Testing six moments of three qubits

X, Y, Z are Pauli matrices. Does any state have these means?
  (a) ⟨Z₃⟩ = 0.2, ⟨X₁Z₂⟩ = 0, ⟨X₂X₃⟩ = 1, ⟨Z₁Z₂⟩ = 0.1, ⟨X₁Z₂Z₃⟩ = 0, ⟨Y₁X₂Y₃⟩ = −0.2
  (b) ⟨Z₃⟩ = 0.9, ⟨X₁Z₂⟩ = −0.1, ⟨X₂X₃⟩ = 0.5, ⟨Z₁Z₂⟩ = −0.8, ⟨X₁Z₂Z₃⟩ = 0.1, ⟨Y₁X₂Y₃⟩ = −0.1
  (c) ⟨Z₃⟩ = −1, ⟨X₁Z₂⟩ = 0.5, ⟨X₂X₃⟩ = −0.2, ⟨Z₁Z₂⟩ = 0.9, ⟨X₁Z₂Z₃⟩ = −0.5, ⟨Y₁X₂Y₃⟩ = 0
  (d) ⟨Z₃⟩ = −0.5, ⟨X₁Z₂⟩ = −0.1, ⟨X₂X₃⟩ = 0.4, ⟨Z₁Z₂⟩ = 0.5, ⟨X₁Z₂Z₃⟩ = 0.1, ⟨Y₁X₂Y₃⟩ = −0.5

(a) For A = x₁·X₂ + x₂·iY₁X₂ + x₃·iX₁Y₂ + x₄·iY₁X₃ + x₅·X₂Z₃ with real x, every state has ⟨A†A⟩ = xᵀMx ≥ 0. Here Mᵢⱼ is the real part of ⟨Oᵢ†Oⱼ⟩, for the operators O in A:
  M₁₁ = 1; M₁₂ = 0; M₁₃ = −⟨X₁Z₂⟩; M₁₄ = 0; M₁₅ = ⟨Z₃⟩
  M₂₂ = 1; M₂₃ = ⟨Z₁Z₂⟩; M₂₄ = ⟨X₂X₃⟩; M₂₅ = 0
  M₃₃ = 1; M₃₄ = 0; M₃₅ = −⟨X₁Z₂Z₃⟩
  M₄₄ = 1; M₄₅ = −⟨Y₁X₂Y₃⟩
  M₅₅ = 1
With the given numbers, M = [[1, 0, 0, 0, 0.2], [0, 1, 0.1, 1, 0], [0, 0.1, 1, 0, 0], [0, 1, 0, 1, 0.2], [0.2, 0, 0, 0.2, 1]]. No principal 2 × 2 minor is negative. Completing squares,
  10xᵀMx = (2/5)(5x₁ + x₅)² + (1/10)(x₂ + 10x₃)² + (1/60)(5x₄ + 24x₅)² + (5/276)(24x₂ + 23x₄)² − (123/230)x₂².

The squared forms are independent, so a negative coefficient makes xᵀMx negative for some x, and no state has these means. For example, A = 3iY₁X₂ − 3iY₁X₃ + X₂Z₃ demands 19 − 18⟨X₂X₃⟩ + 6⟨Y₁X₂Y₃⟩ ≥ 0, but 19 − 18 + 6·(−0.2) = −0.2.

(b) With the given numbers, M = [[1, 0, 0.1, 0, 0.9], [0, 1, −0.8, 0.5, 0], [0.1, −0.8, 1, 0, −0.1], [0, 0.5, 0, 1, 0.1], [0.9, 0, −0.1, 0.1, 1]]. Completing squares,
  10xᵀMx = (1/10)(10x₁ + x₃ + 9x₅)² + (1/10)(10x₂ − 8x₃ + 5x₄)² + (1/30)(8x₃ + 15x₄ + 2x₅)² + (1/1230)(41x₃ − 73x₅)² − (526/205)x₅².

No state has these means: A = 2X₂ − 2iY₁X₂ − 2iX₁Y₂ + iY₁X₃ − 2X₂Z₃ demands 17 + 8⟨X₁Z₂⟩ − 8⟨Z₃⟩ + 8⟨Z₁Z₂⟩ − 4⟨X₂X₃⟩ − 8⟨X₁Z₂Z₃⟩ + 4⟨Y₁X₂Y₃⟩ ≥ 0, but 17 + 8·(−0.1) − 8·0.9 + 8·(−0.8) − 4·0.5 − 8·0.1 + 4·(−0.1) = −0.6.

(c) With the given numbers, M = [[1, 0, −0.5, 0, −1], [0, 1, 0.9, −0.2, 0], [−0.5, 0.9, 1, 0, 0.5], [0, −0.2, 0, 1, 0], [−1, 0, 0.5, 0, 1]]. Completing squares,
  10xᵀMx = (2/5)(−x₂ + 5x₄)² + (3/80)(16x₂ + 15x₃)² + (5/2)(2x₁ − x₃ − 2x₅)² − (15/16)x₃².

No state has these means: A = X₂ − 3iY₁X₂ + 3iX₁Y₂ − iY₁X₃ − X₂Z₃ demands 21 − 6⟨X₁Z₂⟩ − 2⟨Z₃⟩ − 18⟨Z₁Z₂⟩ + 6⟨X₂X₃⟩ + 6⟨X₁Z₂Z₃⟩ − 2⟨Y₁X₂Y₃⟩ ≥ 0, but 21 − 6·0.5 − 2·(−1) − 18·0.9 + 6·(−0.2) + 6·(−0.5) = −0.4.

(d) With the given numbers, M = [[1, 0, 0.1, 0, −0.5], [0, 1, 0.5, 0.4, 0], [0.1, 0.5, 1, 0, −0.1], [0, 0.4, 0, 1, 0.5], [−0.5, 0, −0.1, 0.5, 1]]. Completing squares,
  10xᵀMx = (1/10)(10x₁ + x₃ − 5x₅)² + (1/10)(10x₂ + 5x₃ + 4x₄)² + (1/30)(−x₃ + 10x₄ + 15x₅)² + (1/1140)(−25x₃ + 76x₄)² + (2591/380)x₃².

No square has a negative coefficient, which proves nothing by itself. But the means are those of 2|↑↑↑⟩ + |↑↑↓⟩ + |↑↓↓⟩ + 2|↓↑↓⟩ + |↓↓↑⟩ + 3|↓↓↓⟩ (with Z = 1 on ↑), of squared norm 20.